Delsarte–Yudin and Cohn–Woo three-point bounds for 42 particles on the sphere S³ with the Yukawa repulsion exp(−3r)/r

N = 42 classical particles lie on the unit sphere in ℝ⁴, and r is the chord between two. The energy E sums exp(−3r)/r over all 861 pairs, and E₀ is its minimum.

Bounds are rounded outwards (lower ones down, upper ones up). The percentages that pairs and triples leave or close come from the printed bounds.

Write exp(−3r)/r as f(t), with t = x·y = 1 − r²/2. The zonal polynomials of S³ are P₁ = t, P₂ = (4t² − 1)/3, P₃ = 2t³ − t, P₄ = (16t⁴ − 12t² + 1)/5, P₅ = (16t⁵ − 16t³ + 3t)/3, P₆ = (64t⁶ − 80t⁴ + 24t² − 1)/7, … By the addition theorem, each structure factor S_k = 1 + (1/21) Σ_pairs P_k(t) is a sum of squares. For h = Σ c_k P_k,
E = 882 c₀ − 21 h(1) + Σ_pairs (f − h) + 21 Σ_(k≥1) c_k S_k,
so E₀ ≥ 882 c₀ − 21 h(1) if h ≤ f and c₁, c₂, … ≥ 0.

Where should h touch f? The uniform moments are ⟨t^j⟩ = 0, 1/4, 0, 1/8, 0, 5/64, 0, 7/128, … If S₁ to S_m vanished, a particle's 41 partners would have Σ t^j = 42⟨t^j⟩ − 1 = −1, 19/2, −1, 17/4, −1, 73/32, −1, 83/64, … up to j = m. Rule m, the Gauss or Radau quadrature for these sums, puts w partners at each root t of a polynomial. As f's derivatives are nonnegative, its Hermite interpolant there is an h ≤ f. Each has c_k ≥ 0, and proves E₀ ≥ 21 Σ w f. The last column is the rule's own 1 + Σ w P_(m+1)(t), which no real configuration can make negative. All entries are calculated from the unrounded t and w.
m | polynomial | t (w) | f(t) | lower bound | S_(m+1)
1 | 41t + 1 | −0.024 (41) | 0.009536 | 8.2 | −13
2 | (t + 1)(80t − 17) | −1 (8.01), 0.213 (32.99) | 0.001239, 0.01846 | 12.9 | −13
3 | 74t² + 6t − 17 | −0.522 (19.81), 0.440 (21.19) | 0.003059, 0.03957 | 18.87 | −6.4
4 | (t + 1)(102t² − 22t − 17) | −1 (2.75), −0.314 (21.94), 0.530 (16.31) | 0.001239, 0.004761, 0.05629 | 21.54 | −6.0
5 | 28t³ + 6t² − 12t − 1 | −0.733 (9.24), −0.081 (19.49), 0.600 (12.26) | 0.002017, 0.008252, 0.07629 | 23.419 | −2.6
6 | (t + 1)(176t³ − 6t² − 66t + 1) | −1 (1.1), −0.603 (11.51), 0.015 (17.51), 0.622 (10.88) | 0.001239, 0.002594, 0.01057, 0.08477 | 23.919 | −0.60
7 | 96t⁴ + 80t³ − 42t² − 30t + 1 | −0.929 (2), −0.561 (11.36), 0.032 (16.93), 0.625 (10.71) | 0.001404, 0.002824, 0.01106, 0.08584 | 23.966 | 5.1
At m = 8, the rule has a root outside (−1, 1). Rule 7 has S₉ = 2.9, S₁₀ = −2.6, S₁₁ = 0.68, S₁₂ = 1.1, S₁₃ = 0.96. Imposing S_k ≥ 0 up to k = 24 gives 23.990.

For an explicit h of degree 5, round the nodes to −0.7, −0.7, −0.1, −0.1, 0.6, 0.6 (doubled where h is tangent). Calculated unrounded and shown to 6 decimals, f's divided differences are
order 0: 0.002147, 0.002147, 0.007876, 0.007876, 0.076405, 0.076405
order 1: 0.004125, 0.009548, 0.01951, 0.097898, 0.351775
order 2: 0.009038, 0.016603, 0.111984, 0.362682
order 3: 0.012608, 0.07337, 0.35814
order 4: 0.04674, 0.219054
order 5: 0.132549
h = 0.002147 + 0.004125(t + 0.7) + 0.009038(t + 0.7)² + 0.012608(t + 0.7)²(t + 0.1) + 0.04674(t + 0.7)²(t + 0.1)² + 0.132549(t + 0.7)²(t + 0.1)²(t − 0.6)
= 0.00992 + 0.021699t + 0.01722t² + 0.063533t³ + 0.179289t⁴ + 0.132549t⁵
= 0.036637 + 0.094887 P₁ + 0.113765 P₂ + 0.098041 P₃ + 0.056028 P₄ + 0.024853 P₅.
Here f − h = (t + 0.7)²(t + 0.1)²(t − 0.6)² f⁽⁶⁾(ξ)/720 ≥ 0, h(1) = 0.42421 and E₀ ≥ 23.40.

Could real particles follow rule 7? Call its shells A, B, C, D. The polynomials ℓ_a = Σ ℓ_ak P_k that are 1 on shell a and 0 on the others are 0.0232 − 0.2755 P₁ + 0.1307 P₂ − 0.9084 P₃, 0.3348 − 0.3488 P₁ + 0.7892 P₂ + 1.9308 P₃, 0.3235 − 0.267 P₁ − 1.9212 P₂ − 1.4802 P₃, 0.3185 + 0.8913 P₁ + 1.0013 P₂ + 0.4578 P₃. Sums of their products would be uniform averages, so a pair in shell c, at t, would carry 42 Σ ℓ_ak ℓ_bk P_k(t)/n_k − ℓ_a(1)δ_bc − ℓ_b(1)δ_ac triangles with the other sides a and b, where n_k = 1, 4, 9, 16 counts harmonics. The table uses the unrounded t and ℓ, and takes each triangle on one of its sides.
ab on c | Gram determinant | count
AA on A | −3.196 | −0.057
AB on A | −2.01 | 0.187
AC on A | −0.673 | −0.401
AD on A | −0.038 | 1.275
BB on A | −1.077 | −0.714
BC on A | −0.146 | 2.921
BD on A | 0.083 | 8.961
CC on A | 0.133 | 13.905
CD on A | −0.292 | 0.507
DD on A | −1.37 | −0.036
BB on B | −0.296 | 0.865
BC on B | 0.39 | 5.176
BD on B | 0.374 | 4.44
CC on B | 0.682 | 6.654
CD on B | 0.272 | 4.586
DD on B | −0.533 | 0.099
CC on C | 0.997 | 5.207
CD on C | 0.609 | 4.615
DD on C | 0.243 | 2.956
DD on D | 0.317 | 4.934
The count is negative for AA on A, AC on A, BB on A and DD on A. The count is positive, although a negative determinant forbids the triangle, for AB on A, AD on A, BC on A, CD on A, BB on B and DD on B.

For three distinct particles x, y, z let u = x·y, v = x·z, p = y·z − uv and q = (1 − u²)(1 − v²). The zonal polynomials of the azimuths about x become Q₀ = 1, Q₁ = p, Q₂ = (3p² − q)/2, Q₃ = (5p³ − 3pq)/2, Q₄ = (35p⁴ − 30p²q + 3q²)/8, Q₅ = (63p⁵ − 70p³q + 15pq²)/8, … Averaged over triples, M_k[i, j] = 40⟨u^i v^j Q_k⟩ + ⟨u^(i+j) (1 − u²)^k⟩ is positive semidefinite, by the same addition theorem, and the Gram determinant requires q ≥ p². A semidefinite program adds this up to total degree D, and interval arithmetic verifies its bound.
D | moments | nearest shells t (w) with w > 0.06, uncertified | lower bound | seconds
14 | 146 | …, −0.42 (1.1), −0.12 (7.2), 0.09 (11.1), 0.6 (1.1), 0.63 (9.4) | 23.997 | 2.1
16 | 203 | …, −0.13 (8), 0.07 (7.5), 0.19 (3.4), 0.63 (10.1), 0.67 (0.2) | 24.033 | 8.0

The best of 1000 numerical descents has, numerically, 4 kinds of site (24 + 12 + 4 + 2), with t from −1 to 0.686. Its verified energy gives 24.033 ≤ E₀ ≤ 24.204. Pairs alone leave 0.88% of the upper bound. Triples close 3.3% of that at D = 14 and 20.1% at D = 16, leaving 0.71%.

At D = 16 the gain over pairs (uncertified) falls to 55% without M₁, 82% without M₂, 71% without M₃ and 92% without M₄. It stays above 95% without any one of q ≥ p², M₀ and M₅. These tests don't cover the other constraints. S₁ to S₁₀ are 0, 0, 0, 0.00010, 0, 0.012, 0.19, 5.4, 0.56, 0.41 in the relaxed optimum (where 0 means under 10⁻⁴) and 0, 0.00057, 0.00066, 0.015, 0.00065, 0.044, 0.68, 4.5, 0.56, 0.66 in the trial. On the trial, the certificate's slack comes from penalized triangles (64%), M₂ (13%), M₄ (7%) and smaller terms (16%). No pair's slack can exceed the gap, so interval bounds on it show that a ground state has every r ≥ 0.37.